Bottom of the lowest band, from local energies, in a simple cubic lattice with space group Pn3̄m

A particle in the infinite continuum has H = −∇² + V, where

V = −C₁ + 3 C₂
C₁ = cos 2x + cos 2y + cos 2z
C₂ = sin 2x sin 2y cos z + cyclic

Lengths are in units of a/2π and energies of (2πħ/a)²/2m, for a cube of side a. Reciprocal vectors G = (h, j, l) have integer entries, and |G|² = h² + j² + l². Bound the least energy E₀, which is measured from V's mean. “+ cyclic” adds the two images, under x → y → z → x, of all the terms before it in its sum.

Bounds are rounded outwards (lower ones down, upper ones up). Percentages come from the printed numbers.

Term by term V ≥ −(1×3 + 3×3) = −12, and subdividing the cell proves V ≥ v = −7.55. To improve on E₀ ≥ −7.55, write H = (∇ + ∇S)†·(∇ + ∇S) + ε, with S real and periodic. Here ε = V + ∇²S − |∇S|² is the local energy of exp(−S). The first term is nonnegative and annihilates exp(−S), so min ε ≤ E₀ ≤ max ε (Barta).

Build S from C₁ and C₂. Each symmetrized wave C below has −∇²C = tC, so its coefficient in ∇Cᵢ·∇Cⱼ is that in CᵢCⱼ times (tᵢ + tⱼ − t)/2.

wave | t | size at most
C₁ | 4 | 3
C₂ | 9 | 3
C₃ = cos(x + y) − cos(x − y) + cyclic | 2 | 6
C₄ = cos(2x + 2y) + cos(2x − 2y) + cyclic | 8 | 6
C₅ = sin 3x sin y + sin 3x sin z + cyclic | 10 | 6
C₆ = cos 4x + cos 4y + cos 4z | 16 | 3
C₇ = cos 3x sin 2y sin 2z + cyclic | 17 | 3
C₈ = cos 4x sin y sin z + cyclic | 18 | 3
C₉ = cos(3x + 3y) − cos(3x − 3y) + cyclic | 18 | 6
C₁₀ = cos 4x cos 2y + cos 4x cos 2z + cyclic | 20 | 6
C₁₁ = sin 4x sin 2y cos z + sin 4x cos y sin 2z + cyclic | 21 | 6
C₁₂ = cos 4x sin 3y sin z + cos 4x sin y sin 3z + cyclic | 26 | 6
C₁₃ = cos(4x + 4y) + cos(4x − 4y) + cyclic | 32 | 6
C₁₄ = cos 4x sin 3y sin 3z + cyclic | 34 | 3
C₁₅ = cos 4x cos 4y cos 2z + cyclic | 36 | 3

C₁² = 3/2 + C₄ + (1/2) C₆, so |∇C₁|² = 6 − 2 C₆
C₁C₂ = (1/2) C₂ + (1/2) C₇ + (1/2) C₁₁, so ∇C₁·∇C₂ = C₂ − C₇ − 2 C₁₁
C₂² = 3/8 − (1/8) C₃ + (1/8) C₁ + (1/4) C₅ − (1/4) C₆ − (1/4) C₈ − (1/8) C₉ − (1/8) C₁₀ − (1/4) C₁₂ + (1/16) C₁₃ − (1/4) C₁₄ + (1/8) C₁₅, so |∇C₂|² = 27/8 − C₃ + (7/8) C₁ + C₅ − (1/4) C₆ + (1/8) C₁₀ + C₁₂ − (7/16) C₁₃ + 2 C₁₄ − (9/8) C₁₅

For S = s₁C₁ + s₂C₂, ε has mean −6 s₁² − 3.375 s₂², and its terms include C₁ times −1 − 4 s₁ − 0.875 s₂² and C₂ times 3 − 9 s₂ − 2 s₁s₂.

The coefficients −0.25 and 1/3 would make ∇²S cancel V. Tuned for a term-by-term estimate, S = −0.005 C₁ + 0.33 C₂ gives
ε = −0.3676875 − 1.0752875 C₁ + 0.0333 C₂ + 0.1089 C₃ − 0.1089 C₅ + 0.027275 C₆ − 0.0033 C₇ − 0.0136125 C₁₀ − 0.0066 C₁₁ − 0.1089 C₁₂ + 0.04764375 C₁₃ − 0.2178 C₁₄ + 0.1225125 C₁₅.
The waves add up to at most 6.8058 in size, so E₀ ≥ −7.174.

Tuned for the true minimum, S = −0.15 C₁ + 0.28 C₂ gives
ε = −0.3996 − 0.4686 C₁ + 0.564 C₂ + 0.0784 C₃ − 0.0784 C₅ + 0.0646 C₆ − 0.084 C₇ − 0.0098 C₁₀ − 0.168 C₁₁ − 0.0784 C₁₂ + 0.0343 C₁₃ − 0.1568 C₁₄ + 0.0882 C₁₅.
Subdivision proves −1.895 ≤ ε ≤ 1.21 everywhere.

Since min ε is concave in S, it can be maximized numerically, and then proved by subdivision. The listed waves join S in order of their terms' sizes in the last ε above. The shortfall is measured from the upper end of −0.850 ≤ E₀ ≤ −0.849, which Ritz's method and a Schur complement give in 683 fully symmetric functions (the ground state is positive, so it has that symmetry).

waves in S | rounded coefficients of C₁, C₂ | E₀ ≥ | relative shortfall | time
C₁ and C₂ | −0.15, 0.29 | −1.862 | 119% | 1.2 s
+ C₃, C₁₁ | −0.25, 0.31 | −1.506 | 77% | 0.6 s
+ C₅, C₁₂, C₁₄ | −0.25, 0.32 | −1.283 | 51% | 0.7 s
+ C₄, C₆, C₇, C₈, C₉, C₁₀, C₁₃, C₁₅ | −0.25, 0.33 | −1.101 | 30% | 0.9 s

Second-order perturbation theory gives −1²×(3/2)/4 − 3²×(3/8)/9 ≈ −0.7500, which is provably too high, by about 12% of |E₀|.

Scale V by λ, and compare the first row's bound and relative shortfall with those of the Schur complement on the 7 functions of least t, which lowers λV among the rest to a floor proved afresh for each λ. Barta's bounds use the unrounded coefficients.

λ | E₀ at most | floor of λV | rounded coefficients in S | Barta | Schur
0.25 | −0.048639 | −1.89 | −0.058, 0.082 | −0.1614 (232%) | −0.048661 (0.045%)
1 | −0.849 | −7.55 | −0.15, 0.29 | −1.862 (119%) | −0.954 (12%)
4 | −12.7 | −30.2 | −0.31, 0.78 | −15.3 (20%) | −24.7 (94%)
16 | −83.6 | −121 | −0.61, 1.7 | −87.1 (4.2%) | −131.0 (57%)

Barta's bound is the higher only at λ = 4 and 16.